Free energy of a spin-1/2 Heisenberg cluster on a 3×3 grid with both diagonals

Quantum spins a, b, c, d, e, f, g, h, i of size 1/2 have H = ΣJ S·S′ = a·b + a·d + a·e + b·c + b·d + b·e + b·f + c·e + c·f + d·e + d·g + d·h + e·f + e·g + e·h + e·i + f·h + f·i + g·h + h·i. With ħ and Boltzmann's constant 1, bound F = −T ln Z at T = 1.

Bounds are rounded outwards (lower ones down, upper ones up), and the gaps between them come from the printed numbers.

There are 2⁹ = 512 states. With X = S(S + 1) = 3/4, the means mₙ of Hⁿ over them are m₁ = 0, m₂ = ΣJ²XX′/3 = (20×(3/4)²)/3 = 15/4 and, with 16 triangles, m₃ = (2/3)ΣΠ(JX) − ΣJ³XX′/6 = (2/3)(16×27/64) − (45/4)/6 = 21/8. Exact integer traces give the next ones as 303/8, 2265/32, 73971/128, 220143/128.

Adding angular momenta, (a·b + a·d + b·d) ≥ −3/4, e·(a + b + c + d + f + g + h + i) ≥ −5/2, (b·c + b·f + c·f) ≥ −3/4, (d·g + d·h + g·h) ≥ −3/4 and (f·h + f·i + h·i) ≥ −3/4, so H ≥ −11/2. Parallel spins give the ceiling 5.

Z/512 is the mean over the spectrum of φ(x) = exp(−x), whose derivatives alternate in sign. A Gauss, Radau or Lobatto rule replaces the spectrum by a few weighted nodes with the same first K moments. It fixes none, one or both of those two ends as nodes, and the others are the roots of an orthogonal polynomial. By Hermite's remainder it overestimates Z if it has a node at −11/2, and otherwise underestimates it.
K = 2: Radau gives (15/136) φ(−11/2) + (121/136) φ(15/22) ≈ 26.99 + 0.45, so F ≥ −9.551.
   Radau gives (20/23) φ(−3/4) + (3/23) φ(5) ≈ 1.841 + 0.001, so F ≤ −6.849.
K = 3: Lobatto gives (355/7063) φ(−11/2) + 0.8618 φ(−18/95) + (607/6902) φ(5) ≈ 12.30 + 1.04 + 0.0006, so F ≥ −8.830.
   Gauss, from the roots of 20x² − 14x − 75, gives 0.58893 φ((7 − √1549)/20) + 0.4111 φ((7 + √1549)/20) ≈ 2.970 + 0.040, so F ≤ −7.340.
K = 4: Radau, from the roots of 2428x² − 4278x − 7347, gives 0.019614 φ(−11/2) + 0.6840 φ(−1.069) + 0.2964 φ(2.831) ≈ 4.799 + 1.992 + 0.017, so F ≥ −8.157.
   Radau, from the roots of 1420x² + 1350x − 3567, gives 0.4088 φ(−2.130) + 0.5457 φ(1.179) + 0.04545 φ(5) ≈ 3.440 + 0.168 + 0.0003, so F ≤ −7.521.
K = 5: Lobatto, from the roots of 127852x² + 10978x − 342111, gives 0.008518 φ(−11/2) + 0.5070 φ(−1.679) + 0.4474 φ(1.593) + 0.03706 φ(5) ≈ 2.084 + 2.718 + 0.091 + 0.0002, so F ≥ −7.827.
   Gauss, from the roots of 2344x³ − 3672x² − 21104x + 7617, gives 0.28109 φ(−2.5193) + 0.5834 φ(0.3448) + 0.1355 φ(3.741) ≈ 3.491 + 0.413 + 0.003, so F ≤ −7.601.
K = 6: Radau, from the roots of x³ − 2.721x² − 6.970x + 6.742, gives 0.0041045 φ(−11/2) + 0.37645 φ(−2.1067) + 0.51940 φ(0.7933) + 0.10005 φ(4.034) ≈ 1.004 + 3.095 + 0.235 + 0.002, so F ≥ −7.706.
   Radau, from the roots of x³ + 0.8995x² − 6.659x − 2.945, gives 0.1822 φ(−2.865) + 0.5340 φ(−0.4292) + 0.2564 φ(2.395) + 0.02744 φ(5) ≈ 3.197 + 0.820 + 0.023 + 0.0002, so F ≤ −7.634.

Twenty traces took 0.07 s. Gaps are relative to −T ln 512 − F, which is 1.41 at the last row's midpoint, and K = 11 is skipped.
K | F ≥ | F ≤ | gap
6 | −7.706 | −7.634 | 5.1%
7 | −7.661 | −7.643 | 1.3%
8 | −7.6511 | −7.6467 | 0.31%
9 | −7.64803 | −7.64728 | 0.053%
10 | −7.64761 | −7.64745 | 0.011%
12 | −7.6474745 | −7.6474708 | 0.00026%
13 | −7.64747152 | −7.64747121 | 2.2×10⁻⁵%
For the lower bound at K = 6, the bond-by-bond floor −15 gives −9.852, and the floor −3.71 from a certified diagonalization gives −7.661.

The susceptibility has χT = tr M²e^(−H/T)/Z, with M = ΣSᶻ. The same rules bound that trace, on the spectrum weighted by M², and it is divided by the opposite bound on Z. The mean of M² over all states is ΣX/3 = 9/4, that of M²H is (2/9)ΣJXX′ = 5/2, and higher powers of H give 195/16, 1163/32, 5571/32, 89545/128. With K = 12:
T | F ≥ | F ≤ | χT ≥ | χT ≤
4 | −25.393 | −25.392 | 1.733 | 1.734
2 | −13.295 | −13.294 | 1.390 | 1.391
1 | −7.648 | −7.647 | 1.000 | 1.001
1/2 | −5.265 | −5.262 | 0.700 | 0.708
1/4 | −4.55 | −4.34 | 0.26 | 1.98